Ising model on the fcc lattice, with J₁, J₂, J₄, J₅ and h

The infinite fcc lattice consists of the integer points (x, y, z) with x + y + z even, with metric R² = x² + y² + z². Each site has a spin σ = ±1, and H = Σ J σᵢσⱼ − Σ h σᵢ, counting each pair once, with couplings labelled by symmetry class.

class | R² | example | pairs per site
1 | 2 | (0,0,0) to (1,1,0) | 6
2 | 4 | (0,0,0) to (2,0,0) | 3
4 | 8 | (0,0,0) to (2,2,0) | 6
5 | 10 | (0,0,0) to (3,1,0) | 12

Bound the ground-state energy per site, E₀, for (J₁, J₂, J₄, J₅, h) = (−3, 1, 1, 1, 7), (10, 4, 2, 1, 122), (4, −1, −1, −1, 7), (5, 1, −1, 1, 84) and (5, 1, 1, 1, 59).

With spatial averages M = ⟨σ⟩ and C = ⟨σᵢσⱼ⟩, the energy per site is E = 6J₁C₁ + 3J₂C₂ + 6J₄C₄ + 12J₅C₅ − hM. An inequality that holds in every state of a small cluster can be averaged over all the cluster's symmetry images. That makes it a linear constraint on these moments in any configuration, periodic or not. Below, a, b, c, … are the values on a cluster's sites, in order, and brackets give the classes of their pairs. Each step adds a constraint that the last optimum violates, and minimizes E again. The steps were picked from a wider search, with the final certificate known.

For (−3, 1, 1, 1, 7), E = −7M − 18C₁ + 3C₂ + 6C₄ + 12C₅. Term by term, E ≥ −46 at the moments (M, C₁, C₂, C₄, C₅) = (1, 1, −1, −1, −1).
On the pair a (0,0,0), b (3,1,0) [in class 5], L₁ = ⟨(1−a)(1−b)⟩ = 1 − 2M + C₅ ≥ 0. It was −2 at the last optimum; now linear programming gives E ≥ −39 at (0, 1, −1, −1, −1).
On the straight row a (0,0,0), b (1,1,0), c (2,2,0) [ab, bc in class 1; ac in 4], ⟨(a−b+c)²⟩ = 3 − 4C₁ + 2C₄ ≥ 1, as the sum is odd, so L₂ = 1 − 2C₁ + C₄ ≥ 0. It was −2; now E ≥ −27 at (0, 1, −1, 1, −1).
On (0,0,0), (2,0,0), (1,1,0) [ac, bc in 1; ab in 2], (a+b−c)² ≥ 1 gives L₃ = 1 − 2C₁ + C₂ ≥ 0. It was −2; now E ≥ −21 at (0, 1, 1, 1, −1).
On (−2,0,0), (0,0,0), (1,1,0) [bc in 1; ab in 2; ac in 5], (a−b+c)² ≥ 1 gives L₄ = 1 − C₁ − C₂ + C₅ ≥ 0. It was −2, but (0, 1/3, −1/3, −1/3, −1) still reaches −21.
On (0,0,0), (3,1,0), (1,3,0) [bc in 4; ab, ac in 5], (a+b+c)² ≥ 1 gives L₅ = 1 + C₄ + 2C₅ ≥ 0. It was −4/3; now E ≥ −67/4 at (1/4, 1/2, 0, 0, −1/2).
On a (0,0,0), b (1,1,0), c (3,1,0), d (0,2,0) [ab, bd in 1; ad, bc in 2; ac, cd in 5], ⟨(a−b+c+d−1)²⟩ = 5 − 4M − 4C₁ + 4C₅ ≥ 1, so L₆ = 1 − M − C₁ + C₅ ≥ 0. It was −1/4; now E ≥ −46/3 at (1/3, 1/3, −1/3, −1/3, −1/3).
On a (0,0,0), b (2,0,0), c (1,1,0), d (0,2,0) [ac, bc, cd in 1; ab, ad in 2; bd in 4], ⟨(a+b−c+d−1)²⟩ = 5 − 4M − 6C₁ + 4C₂ + 2C₄ ≥ 1, so L₇ = 2 − 2M − 3C₁ + 2C₂ + C₄ ≥ 0. It was −2/3; now E ≥ −106/7 at (1/7, 3/7, −1/7, −1/7, −3/7).
On the centred square a (0,0,0), b (2,0,0), c (1,1,0), d (0,2,0), e (2,2,0) [ac, bc, cd, ce in 1; ab, ad, be, de in 2; ae, bd in 4], ⟨(a+b−c+d+e)²⟩ = 5 − 8C₁ + 8C₂ + 4C₄ ≥ 1, so L₈ = 1 − 2C₁ + 2C₂ + C₄ ≥ 0. It was −2/7; now E ≥ −15 at (0, 1/2, 0, 0, −1/2).
The certificate is E + 15 = 3L₂ + 2L₃ + (5/2)L₅ + 7L₆ + (1/2)L₈, in which no term is negative. From above, a search of periodic cells suggests σ = −1 only where x + y − z ≡ 0, 2 mod 8 (4-site cell). Per cell 6 of 24, 6 of 12, 12 of 24 and 36 of 48 pairs are antiparallel, which matches the optimum, so E₀ = −15.
Relative to the ordering energy (a uniformly random configuration’s energy minus this one’s), 15, the gap went 207%, 160%, 80%, 40%, 40%, 12%, 2.2%, 0.95%, 0, and dropping one constraint reopens it to 6.7% (L₂), 20% (L₅), 12% (L₆) or 0.95% (L₈). Dropping just L₃ costs nothing. For general couplings the multipliers are (6J₄ − 3J₁ − 3J₂ − 6J₅)/2 on L₂, 6J₅ − 3J₁ − 6J₄ − h on L₃, (12J₅ − h)/2 on L₅, h on L₆ and (3J₁ + 3J₂ + 6J₄ − 6J₅ + h)/2 on L₈. Varying h alone, the proof holds for 6 ≤ h ≤ 9.

For (10, 4, 2, 1, 122), E = −122M + 60C₁ + 12C₂ + 12C₄ + 12C₅. With L₁ to L₈, E ≥ −194 at (1, −1, −1, −1, 1).
On (0,0,0), (1,1,0) [in class 1], L₉ = ⟨(1−a)(1−b)⟩ = 1 − 2M + C₁ ≥ 0. It was −2; now E ≥ −84 at (0, −1, −1, −1, 0).
On the regular tetrahedron a (0,0,0), b (2,2,0), c (2,0,2), d (0,2,2) [all pairs in class 4], ⟨(a+b+c+d−1)²⟩ = 5 − 8M + 12C₄ ≥ 1, so L₁₀ = 1 − 2M + 3C₄ ≥ 0. It was −2; now E ≥ −80 at (0, −1, −1, −1/3, −1/3).
On a (1,0,−1), b (0,0,0), c (2,0,0), d (1,1,0), e (1,3,0), f (1,0,1) [ab, ac, ad, bd, bf, cd, cf, df in 1; af, bc, de in 2; ae, be, ce, ef in 5], ⟨(a+b+c+d+e+f−3)²⟩ = 15 − 36M + 16C₁ + 6C₂ + 8C₅ ≥ 1, so L₁₁ = 7 − 18M + 8C₁ + 3C₂ + 4C₅ ≥ 0. It was −16/3; now E ≥ −64 at (0, −1, −1, −1/3, 1).
On the regular octahedron a (1,0,−1), b (1,−1,0), c (0,0,0), d (2,0,0), e (1,1,0), f (1,0,1) [ab, ac, ad, ae, bc, bd, bf, ce, cf, de, df, ef in 1; af, be, cd in 2], ⟨(a+b+c+d+e+f−3)²⟩ = 15 − 36M + 24C₁ + 6C₂ ≥ 1, so L₁₂ = 7 − 18M + 12C₁ + 3C₂ ≥ 0. It was −8; now E ≥ −54 at (1/3, −1/3, 1, −1/9, −1/3).
On the tetrahedron a (0,0,0), b (2,0,0), c (0,2,0), d (0,0,2) [ab, ac, ad in 2; bc, bd, cd in 4], ⟨(b+c+d−a−1)²⟩ = 5 − 4M − 6C₂ + 6C₄ ≥ 1, so L₁₃ = 2 − 2M − 3C₂ + 3C₄ ≥ 0. It was −2; now E ≥ −52 at (2/3, 1/3, 1/3, 1/9, 1/3).
On (0,0,0), (2,2,0) [in class 4], L₁₄ = ⟨(1−a)(1−b)⟩ = 1 − 2M + C₄ ≥ 0. It was −2/9; now E ≥ −51 at (1/2, 1/12, 1/3, 0, 1/12).
The certificate is E + 51 = (1/2)L₁₀ + 3L₁₁ + 3L₁₂ + 2L₁₃ + (9/2)L₁₄. Take σ = −1 only at (0,0,0), (0,3,1), (1,1,2), (1,2,3), with periods (2,0,0), (0,4,0), (0,0,4) (16-site cell). Per cell 44 of 96, 16 of 48, 48 of 96 and 88 of 192 pairs are antiparallel, which matches the optimum, so E₀ = −51.
Relative to the ordering energy, 51, the gap went 280%, 65%, 57%, 25%, 5.9%, 2.0%, 0, and dropping one constraint reopens it to 1.1% (L₁₀), 2.0% (L₁₁), 25% (L₁₂), 5.9% (L₁₃) or 2.0% (L₁₄). The simpler choice of σ = −1 only where 2y − z ≡ 0, 3 mod 8 (8-site cell) has moments (1/2, 1/12, 1/3, 0, 1/6), so the certificate's nonzero term is L₁₁ = 1/3, and it lies 3·(1/3) = 1 above the lower bound.

For (4, −1, −1, −1, 7), E = −7M + 24C₁ − 3C₂ − 6C₄ − 12C₅. With L₁ to L₁₄, E ≥ −398/9 at (−1/9, −1, 1, 1, 1).
On (0,0,0), (1,1,0), (1,0,1) [all pairs in class 1], (a+b+c)² ≥ 1 gives L₁₅ = 1 + 3C₁ ≥ 0. It was −2; now E ≥ −94/3 at (1/3, −1/3, 1, 1, 1).
On (1,−1,0), (0,0,0), (3,1,0) [ab in 1; ac in 4; bc in 5], (a+b−c)² ≥ 1 gives L₁₆ = 1 + C₁ − C₄ − C₅ ≥ 0. It was −4/3; now E ≥ −59/3 at (2/9, −1/3, 1/3, −5/27, 23/27).
On the sites of L₄, (b+c−a)² ≥ 1 gives L₁₇ = 1 + C₁ − C₂ − C₅ ≥ 0. It was −14/27; now E ≥ −141/8 at (1/8, −1/3, −1/4, −1/4, 11/12).
On (0,0,0), (3,1,0), (0,1,1) [ac in 1; ab, bc in 5], (a−b+c)² ≥ 1 gives L₁₈ = 1 + C₁ − 2C₅ ≥ 0. It was −7/6; now E ≥ −149/9 at (2/9, −1/3, 1/3, 1/3, 1/3).
On the regular tetrahedron a (0,0,0), b (1,1,0), c (1,0,1), d (0,1,1) [all pairs in class 1], ⟨(a+b+c+d−1)²⟩ = 5 − 8M + 12C₁ ≥ 1, so L₁₉ = 1 − 2M + 3C₁ ≥ 0. It was −4/9; now E ≥ −15 at (0, −1/3, 1/3, 1/3, 1/3).
On a (1,0,−1), b (1,−1,0), c (2,0,0), d (−1,1,0), e (0,2,0), f (−1,0,1), g (1,2,1), k (0,0,2), l (1,1,2) [ab, ac, bc, de, df, eg, fk, gl, kl in 1; ad, ae, bf, bk, cg, cl, dg, dk, ef, el, fl, gk in a further class 3, with R² = 6; af, ag, bd, bl, ce, ck, dl, ek, fg in 4; ak, al, be, bg, cd, cf in 5], ⟨(d+e+f+g+k+l−a−b−c)²⟩ = 9 + 18C₁ − 6C₄ − 12C₅ ≥ 1, so L₂₀ = 4 + 9C₁ − 3C₄ − 6C₅ ≥ 0. It was −2; now E ≥ −27/2 at (1/2, 0, 2/3, 2/3, 1/3).
On a (1,0,−1), b (1,−1,0), c (2,0,0), d (−1,1,0), e (0,2,0), f (−1,0,1), g (0,1,1), k (1,2,1), l (0,0,2), m (1,1,2) [ab, ac, bc, de, df, dg, eg, ek, fg, fl, gk, gl, gm, km, lm in 1; ad, ae, ag, bf, bg, bl, cg, ck, cm, dk, dl, ef, em, fm, kl in 3; af, ak, bd, bm, ce, cl, dm, el, fk in 4; al, am, be, bk, cd, cf in 5], ⟨(2a+2b+2c−d−e−f+g−k−l−m)²⟩ = 19 + 24C₁ − 18C₄ − 24C₅ ≥ 1, so L₂₁ = 3 + 4C₁ − 3C₄ − 4C₅ ≥ 0. It was −1/3; now E ≥ −13 at (6/13, −1/39, 7/13, 5/13, 17/39).
The certificate is E + 13 = 3L₁₇ + (7/2)L₁₉ + (1/2)L₂₀ + (3/2)L₂₁. Take σ = −1 only where y ≡ 0 mod 2 (2-site cell, L1₀ order). Per cell 8 of 12, 0 of 6, 0 of 12 and 16 of 24 pairs are antiparallel, and the moments are (0, −1/3, 1, 1, −1/3), so E₀ = −13.
Relative to the ordering energy, 13, the gap went 240%, 141%, 51%, 36%, 27%, 15%, 3.8%, 0, and dropping one constraint reopens it to 7.7% (L₁₇), 18% (L₁₉), 5.1% (L₂₀) or 3.8% (L₂₁). The simpler choice of σ = +1 everywhere has moments (1, 1, 1, 1, 1), so the certificate's nonzero terms are L₁₉ = 2 and L₂₀ = 4, and it lies (7/2)·2 + (1/2)·4 = 9 above the lower bound.

For (5, 1, −1, 1, 84), E = −84M + 30C₁ + 3C₂ − 6C₄ + 12C₅. With L₁ to L₂₁, E ≥ −143/3 at (7/9, 5/9, 1/9, 1, 5/9).
On (0,0,0), (2,0,0) [in class 2], L₂₂ = ⟨(1−a)(1−b)⟩ = 1 − 2M + C₂ ≥ 0. It was −4/9; now E ≥ −47 at (2/3, 1/3, 1/3, 1, 1/3).
On a (1,0,−1), b (0,1,−1), c (1,−1,0), d (0,0,0), e (2,0,0), f (−1,1,0), g (1,1,0), k (0,2,0), l (2,2,0), m (1,0,1), o (0,1,1), add these lines, whose means follow the arrows:
  2l − 5(c + e + f + k) − 10(a + b + g + m + o) − 12d → −80M
  3(ad + bd + dm + do) + 2(ab + ac + ae + ag + bf + bg + bk + cm + dg + em + fo + gm + go + ko + mo) + cd + df + eg + gk → 46C₁
  2(am + bo) + cg + de + dk + fg → 8C₂
  −2(cf + dl + ek) → −6C₄
  ck + ef → 2C₅
  2(ao + bm) − (al + bl + lm + lo) → 0, in class 3
Over 2¹¹ states the least sum is −38, so L₂₃ = 19 − 40M + 23C₁ + 4C₂ − 3C₄ + C₅ ≥ 0. It was −4/3; now E ≥ −93/2 at (3/4, 1/2, 1/2, 1, 1/2).
The certificate is E + 93/2 = (145/8)L₁ + (119/8)L₉ + (13/8)L₂₁ + (3/2)L₂₂ + (3/8)L₂₃. Take σ = −1 only at (0,0,0), with periods (2,2,0), (2,0,2), (0,2,2) (8-site cell). Per cell 12 of 48, 6 of 24, 0 of 48 and 24 of 96 pairs are antiparallel, which matches the optimum, so E₀ = −93/2.
Relative to the ordering energy, 93/2, the gap went 2.5%, 1.1%, 0, and dropping one constraint reopens it to 6.7% (L₁), 4.4% (L₉), 1.1% (L₂₂) or 1.1% (L₂₃). Dropping just L₂₁ costs nothing. The simpler choice of σ = −1 only at (0,0,0), with periods (2,0,0), (0,2,0), (0,0,2) (4-site cell, L1₂ order) has moments (1/2, 0, 1, 1, 0), so the certificate's nonzero term is L₂₂ = 1, and it lies (3/2)·1 = 3/2 above the lower bound.

For (5, 1, 1, 1, 59), E = −59M + 30C₁ + 3C₂ + 6C₄ + 12C₅. With L₁ to L₂₃, E ≥ −183/7 at (2/7, −1/7, 1/3, −1/7, −3/7).
On the tetrahedron a (0,0,0), b (3,1,0), c (3,0,1), d (0,1,1) [ad, bc in 1; ab, ac, bd, cd in 5], ⟨(a+b+c+d−1)²⟩ = 5 − 8M + 4C₁ + 8C₅ ≥ 1, so L₂₄ = 1 − 2M + C₁ + 2C₅ ≥ 0. It was −4/7; now E ≥ −129/5 at (2/5, −1/15, 1/3, −1/15, −1/15).
On a (1,0,−1), b (0,1,−1), c (1,−1,0), d (0,0,0), e (2,0,0), f (−1,1,0), g (1,1,0), k (0,2,0), l (0,−1,1), m (−1,0,1), o (1,0,1), p (0,1,1), r (2,1,1), s (1,2,1), t (0,0,2), u (1,1,2), add:
  −8(a + b + c + e + f + k + l + m + r + s + t + u) − 10(d + g + o + p) → −136M
  2(ac + ad + ae + ag + bd + bf + bg + bk + cd + ce + co + df + dl + dm + eg + eo + fk + fp + gk + gr + gs + kp + lm + lo + lt + mp + mt + or + ot + ou + ps + pt + pu + rs + ru + su) + ab + cl + dg + do + dp + er + fm + go + gp + ks + op + tu → 84C₁
  ao + bp + cg + de + dk + dt + fg + gu + lp + mo + os + pr → 12C₂
  am + as + bl + br + cf + cu + ek + et + fu + kt + lr + ms → 12C₄
  at + au + bt + bu + ck + cs + ef + em + fr + kl + ls + mr → 12C₅
Over 2¹⁶ states the least sum is −56, so L₂₅ = 14 − 34M + 21C₁ + 3C₂ + 3C₄ + 3C₅ ≥ 0. It was −2/5; now E ≥ −51/2 at (1/2, 0, 2/3, 1/3, 0).
The certificate is E + 51/2 = (23/16)L₁₁ + (1/16)L₁₂ + (5/4)L₁₃ + 2L₂₄ + (3/4)L₂₅. Take σ = −1 only where 2x + z ≡ 0 mod 4 (4-site cell, D0₂₂ order). Per cell 12 of 24, 2 of 12, 8 of 24 and 24 of 48 pairs are antiparallel, which matches the optimum, so E₀ = −51/2.
Relative to the ordering energy, 51/2, the gap went 2.5%, 1.2%, 0, and dropping one constraint reopens it to 1.3% (L₁₁), 3.9% (L₁₃), 2.5% (L₂₄) or 1.2% (L₂₅). Dropping just L₁₂ costs nothing. As M = 1/2 − (3/16)L₁₁ − (5/16)L₁₂ − (1/4)L₁₃ + (1/4)L₂₅, any configuration within ε of E₀ has 1/2 − 5ε ≤ M ≤ 1/2 + (1/3)ε.

The searches whose results were kept took 3 s.